Lower bounds from spin-reflection positivity for a C₁₂H₈ hydrocarbon with two squares and one hexagon in the Pariser–Parr–Pople model

The molecule is C₁₂H₈, with the SMILES C=C1C=C2C=C3C(=C)C=C3C=C12. Its 12 carbons, numbered in that order, have one π orbital each, and the 14 bonds are 1–2–…–8, 9–10–11–12, 2–12, 4–12, 6–10 and 7–9. The Hamiltonian is H = −t Σ hᵢⱼ + U Σ nᵢ↑nᵢ↓ + Σ Vᵢⱼ(nᵢ − 1)(nⱼ − 1), where hᵢⱼ = Σσ (c†ᵢσ cⱼσ + h.c.) hops along a bond. Here t = 2.4 eV and U = 8 eV. The geometry is idealized as flat, with bonds of 1.4 Å, regular rings and radial bonds from the rings. The last sum has each pair of atoms once. At r Å apart, Vᵢⱼ is the screened form U/(2√(1 + 0.6117r²)) rounded to 0.01 eV, which at the shortest distances gives 2.70 eV at 1.40 Å, 2.17 eV at 1.98 Å and 1.87 eV at 2.42 Å.

E(M) is the lowest energy of this finite lattice model with 12 π electrons and Sᶻ = M, that is, with total spin at least M. We certify these energies and the spin gap.

Bounds are rounded outwards (lower ones down, upper ones up), unless marked ≈. Differences and percentages come from the printed numbers, and errors marked < are rounded up.

Atoms 1, 3, 5, 7, 10 and 12 form one sublattice, against six in the other, and we start from half the difference, M = 0. Exchange particles and holes for the down spins, with a sign on one sublattice. A state becomes a 924×924 matrix W, indexed by the occupations a of six up electrons and b of six down holes. H acts as L(W) = TW + WT + D∘W, where T is the spinless hopping, ∘ multiplies entries, and D(a, b) = ½Σᵢⱼ Vᵢⱼ(aᵢ − bᵢ)(aⱼ − bⱼ) with Vᵢᵢ = 8 eV. Moving one electron from atom 1 to 2 costs D = 8 − 2.7 = 5.3 eV. The matrix V has no eigenvalue below 4.54 eV, so the cross term −a·Vb is minus a Gram matrix.

Replacing a Hermitian W by |W| can't raise that term and changes no other, so some lowest state has W₀ ⪰ 0 (Lieb). If W ≻ 0 and L(W) ⪰ eW, then E(0) tr(W₀W) = tr(W₀L(W)) ≥ e tr(W₀W). This matrix form of Barta's bound needs only 924×924 factorizations for 853,776 amplitudes. The Hückel levels are ±6.0948, ±5.1273, ±2.8946, ±2.5979, ±1.2975 and ±0.6267 eV. W = 1 has L(W) = 2T, so the lowest six give e ≈ 2×(−18.6388) = −37.2776 eV. The best determinant found gives −21.81098 eV and a converged Lanczos vector −23.89527 eV. Errors below are measured from the latter, as shares of the correlation energy between the two, 2.08429 eV.

The matrix exp(−βT) is a projected spin-density-wave state, and multiplying its entries by exp(−gD), a Jastrow factor, keeps it positive (β and g are in 1/eV). With tr W² = 1 and δ = 10⁻⁷ added to the diagonal, the largest e and the Rayleigh quotient bracket E(0) (a dash is below −100):

β | g = 0 | g = 0.02 | g = 0.05 | g = 0.07 | g = 0.1
0.2 | [−26.9, −20.1] | [−27.3, −19.4] | [−28.1, −18.1] | [−28.7, −17.1] | [−29.5, −15.5]
0.4 | [–, −22.2] | [−65, −22.6] | [−25.3, −22.5] | [−25.6, −22.2] | [−26.6, −21.2]
0.5 | [–, −22.2] | [−91, −22.8] | [−28.2, −23.15] | [−25.1, −23.00] | [−25.9, −22.2]
1 | [–, −21.3] | [–, −22.3] | [−55, −23.33] | [−43, −23.60] | [−37, −23.46]
2 | [–, −20.6] | [–, −21.7] | [−95, −22.89] | [−75, −23.27] | [−59, −23.31]
5 | [–, −20.4] | [–, −21.5] | [–, −22.7] | [–, −23.11] | [–, −23.18]

The best lower bound here, at β = 0.5 and g = 0.07, errs by 58%, and the best upper bound, at β = 1 and g = 0.07, by 14%. The latter state's own lower bound is worse than that of W = 1. Lanczos vectors grown from W = 1 needn't be positive, so δ is tuned for their lower bounds.

steps | least eigenvalue of W | δ | E(0) ≥ | error | E(0) ≤ | error
4 | −0.03 | 0.1 | −30.50 | 317% | −19.492 | 211%
8 | −0.01 | 0.1 | −26.48 | 124% | −23.205 | 33%
12 | −0.004 | 0.1 | −29.51 | 269% | −23.810 | 4.1%
16 | −0.0009 | 0.01 | −27.46 | 171% | −23.8892 | 0.29%
24 | −6×10⁻⁵ | 3×10⁻⁴ | −24.22 | 16% | −23.89523 | 0.0019%
32 | −4×10⁻⁶ | 3×10⁻⁵ | −23.932 | 1.8% | −23.89527 | <0.0005%

After 88 Lanczos steps, W's eigenvalues begin 0.798, 0.372, 0.219, 0.193 and 0.153. With δ = 10⁻⁹ it proves −23.89528 ≤ E(0) ≤ −23.89527 eV, in 6.8 s. Other sectors go the same way.

M | size of W | free electrons | E(M) ≥ | E(M) ≤ | E(M) − E(M − 1)
0 | 924 | −37.2776 | −23.8953 | −23.8952 | –
1 | 792 | −36.0242 | −23.2326 | −23.2325 | [0.6626, 0.6628]
2 | 495 | −33.4292 | −21.5518 | −21.5517 | [1.6807, 1.6809]
3 | 220 | −28.2334 | −18.2976 | −18.2975 | [3.2541, 3.2543]
4 | 66 | −22.4442 | −14.6446 | −14.6444 | [3.6529, 3.6532]
5 | 12 | −12.1896 | −7.6675 | −7.6674 | [6.9769, 6.9772]
6 | 1 | 0.0000 | 0.0000 | 0.0000 | [7.6674, 7.6675]

So the ground state is a singlet, and the lowest state of higher spin is 0.6626 to 0.6628 eV above it, against 1.2534 eV for free electrons.